Delsarte–Yudin bounds for 41 particles on the sphere S² with the flat-topped repulsion exp(−(r/1.5)³)

N = 41 classical particles lie on the unit sphere in ℝ³, and r is the chord between two. The energy E sums exp(−(r/1.5)³) over all 820 pairs, and E₀ is its minimum. Particles may coincide.

Bounds, including those on the energy's second difference in N, are rounded outwards (lower ones down, upper ones up). Gaps and the slack on the trial come from the printed bounds.

Write exp(−(r/1.5)³) as f(t), with t = x·y = 1 − r²/2. The zonal polynomials of S² are P₁ = t, P₂ = (3t² − 1)/2, P₃ = (5t³ − 3t)/2, P₄ = (35t⁴ − 30t² + 3)/8, P₅ = (63t⁵ − 70t³ + 15t)/8, … By the addition theorem, each structure factor S_k = 1 + (2/41) Σ_pairs P_k(t) is a sum of squares. For h = Σ c_k P_k,
E = 840.5 c₀ − 20.5 h(1) + Σ_pairs (f − h) + 20.5 Σ_(k≥1) c_k S_k,
so E₀ ≥ 840.5 c₀ − 20.5 h(1) if h ≤ f and c₁, c₂, … ≥ 0. Numerically f = 0.484 + 0.498 P₁ + 0.0874 P₂ − 0.0371 P₃ − 0.0220 P₄ − 0.00592 P₅ − 0.00167 P₆ + … The negative P₃ term rules out h = f.

Linear programs find h, and interval arithmetic proves h ≤ f. The dual optimum (uncertified) gives a particle w partners at each contact point t, and its first negative S_k shows the least degree worth trying next.
degree | t (w) with w ≥ 0.01 | f(t) | lower bound | next S_k ≤ −0.002 (k ≤ 30) | seconds
1 | −0.025 (40) | 0.419 | 343.6 | S₂ = −19 | 0.06
2 | −0.333 (30.8), 1 (9.3) | 0.275, 1 | 363.102 | – | 0.04

The best of 300 descents puts the particles on 4 sites, to within r = 0.02: 1 site holding 11 and 3 sites holding 10. Pairs of sites lie at t = −0.352 (×3), −0.314 (×3). Its S_k start 0.0047, 0.061, 23, 11, 0.10, 16. Its verified energy gives 363.102 ≤ E₀ ≤ 363.262. Random positions average 396.93, so the correlation energy (the amount that the upper bound saves) is 33.67. Relative to the correlation energy, the gap is 58% at degree 1 and 0.48% at 2.

A short certificate is exactly
h = 0.45639 + 0.4715 P₁ + 0.0721 P₂,
with h ≤ f proved on 18 subintervals. It has h(1) = 0.99999 against f(1) = 1, so E₀ ≥ 363.096. Its slack on the trial is 0.166. From unrounded values, the S_k supply 81.5% of that, including S₁ (27.5%) and S₂ (54.0%). The table shares out the rest, assigning the trial's pairs to the nearest local minimum of f − h.
t | P₁, P₂ | f | h | pairs | share of slack
−0.334 | −0.334, −0.333 | 0.27493 | 0.27492 | 630 | 17.4%
1 | 1, 1 | 1.00000 | 0.99999 | 190 | 1.1%

The same h gives E₀ ≥ 0.228195N² − 0.499995N for every N.
N | lower | trial's sites × occupancy | upper
39 | 327.584 | 3×10 + 1×9 | 327.743
40 | 345.11220 | 4×10 | 345.11851
41 | 363.096 | 1×11 + 3×10 | 363.262
42 | 381.536 | 2×11 + 2×10 | 381.751
43 | 400.432 | 3×11 + 1×10 | 400.592
With the best bounds for 41, this puts E₀(42) − 2E₀(41) + E₀(40) between 0.12 and 0.67.

Must particles come close? If all pairs have r ≥ r₀, h ≤ f is only needed there, and degree 30 gives E ≥ 363.139 for r₀ = 0.02 and E ≥ 363.325 for r₀ = 0.05. The last exceeds the upper bound, so every ground state has a pair with r < 0.05.